Partition function of an Ising antiferromagnet on a preferential-attachment graph

Spins σ = ±1 on sites a to k have H = −ΣJσσ′ over 18 bonds.
J = −1: ac, ae, ag, ah, ak, bc, bd, bf, bg, bh, bj, cd, ce, cf, ci, fi, fj, gk
Bound ln Z at kT = 2.

Bounds are rounded outwards (lower ones down, upper ones up), and the gaps between them come from the printed numbers.

As a trial state, keep only the tree ah, bc, bg, bh, bj, cd, ce, ci, fi, gk. Correlations multiply along it, with t = tanh(1/2) = 0.4621, so the other bonds' J⟨σσ⟩ are: ac via hb, t³; ae via hbc, −t⁴; ag via hb, t³; ak via hbg, −t⁴; bd via c, −t²; bf via ci, t³; cf via i, −t²; fj via icb, −t⁴. Gibbs–Bogoliubov adds (−2t² + 3t³ − 3t⁴)/T to 11 ln 2 + 10 ln cosh(1/2), so ln Z ≥ 8.691. Retuning the tree's correlations gives 8.754, with cd moving most, to −0.26.

If a random tree contains each bond with probability ρ, then H is the mean of tree models with couplings J/ρ, and convexity bounds ln Z from above. With the two trees
ac, ak, bc, bd, bf, bg, bh, bj, ce, fi
ac, ae, ag, ah, bg, cd, cf, ci, fj, gk
equally likely, ln Z ≤ 11 ln 2 + 2 ln cosh(1/2) + 8 ln cosh(1) ≤ 11.336. Over all 3,600 spanning trees, ρ is the effective resistance: it runs from 26/75 on bc to 5/8 on ah. That gives 11.277.

Any n sites can hold Σρ ≤ n − 1, and within that limit the best ρ evens out |J|/ρ. The densest part is the whole graph, with Σ|J| = 18 for ten tree bonds. So ln Z ≤ 11 ln 2 + 10 ln cosh(9/10) ≤ 11.223, whatever the signs.

Splitting Z by the relative signs of some spins merges them into one, which feels the sum of their fields. Each line bounds one branch's ln Z with its own best ρ, after any constant ΣJσσ′/T among the merged spins.
b = f: field −2c − d − g − h − i − 2j; −1/2 + 10 ln 2 + 4 ln cosh(1) + 5 ln cosh(9/10) ≤ 9.9658
b = −f: field −d − g − h + i; 1/2 + 10 ln 2 + 8 ln cosh(13/16) ≤ 9.8243
b = f = c: field −a − 2d − e − g − h − 2i − 2j; −3/2 + 9 ln 2 + 3 ln cosh(1) + 5 ln cosh(9/10) ≤ 7.8389
b = f = −c: field a + e − g − h − 2j; 1/2 + 9 ln 2 + ln cosh(1) + 5 ln cosh(9/10) ≤ 8.9713
b = −f = c: field −a − 2d − e − g − h; 1/2 + 9 ln 2 + ln cosh(1) + 5 ln cosh(9/10) ≤ 8.9713
b = −f = −c: field a + e − g − h + 2i; 1/2 + 9 ln 2 + ln cosh(1) + 5 ln cosh(9/10) ≤ 8.9713
b = f = c = a: field −2d − 2e − 2g − 2h − 2i − 2j − k; −2 + 8 ln 2 + 7 ln cosh(1) ≤ 6.5817
b = f = c = −a: field −2d − 2i − 2j + k; −1 + 8 ln 2 + 3 ln cosh(1) + 2 ln cosh(1/2) ≤ 6.0868
b = f = −c = a: field −2g − 2h − 2j − k; 1 + 8 ln 2 + 4 ln cosh(1) ≤ 8.2804
b = f = −c = −a: field 2e − 2j + k; 8 ln 2 + 2 ln cosh(1) + 2 ln cosh(1/2) ≤ 6.6530
b = −f = c = a: field −2d − 2e − 2g − 2h − k; 8 ln 2 + 5 ln cosh(1) ≤ 7.7141
b = −f = c = −a: field −2d + k; 1 + 8 ln 2 + ln cosh(1) + 2 ln cosh(1/2) ≤ 7.2192
b = −f = −c = a: field −2g − 2h + 2i − k; 1 + 8 ln 2 + 4 ln cosh(1) ≤ 8.2804
b = −f = −c = −a: field 2e + 2i + k; 8 ln 2 + 2 ln cosh(1) + 2 ln cosh(1/2) ≤ 6.6530
The table sums Z over these branches and those of further splits, giving each its own retuned tree for the lower bound. The spins are picked greedily for the upper bound, in an untimed search. Gaps are relative to ln Z − 11 ln 2, which by enumeration is 1.666.
spins merged | ln Z ≥ | ln Z ≤ | gap | time
bf | 8.923 | 10.591 | 100% | 0.09 s
bfc | 9.077 | 10.172 | 66% | 0.1 s
bfca | 9.253 | 9.562 | 19% | 0.1 s
bfcag | 9.291 | 9.292 | 0.060% | 0.03 s

Of six rings of 3 bonds, all are frustrated; of six rings of 4 bonds, none is frustrated. Enumeration gives the levels −8 (×84), −6 (×114), −4 (×340), −2 (×332), … and ln Z = 9.291. Bethe's choice ρ = 1 gives 9.787, which the bounds already show to be too high. At other temperatures, without branching, ln Z is bounded as follows.
T | tree ≥ | exact | reweighted ≤
8 | 7.69 | 7.75 | 7.88
4 | 7.91 | 8.11 | 8.61
1 | 11.90 | 12.67 | 18.97
1/2 | 19.56 | 20.46 | 36.71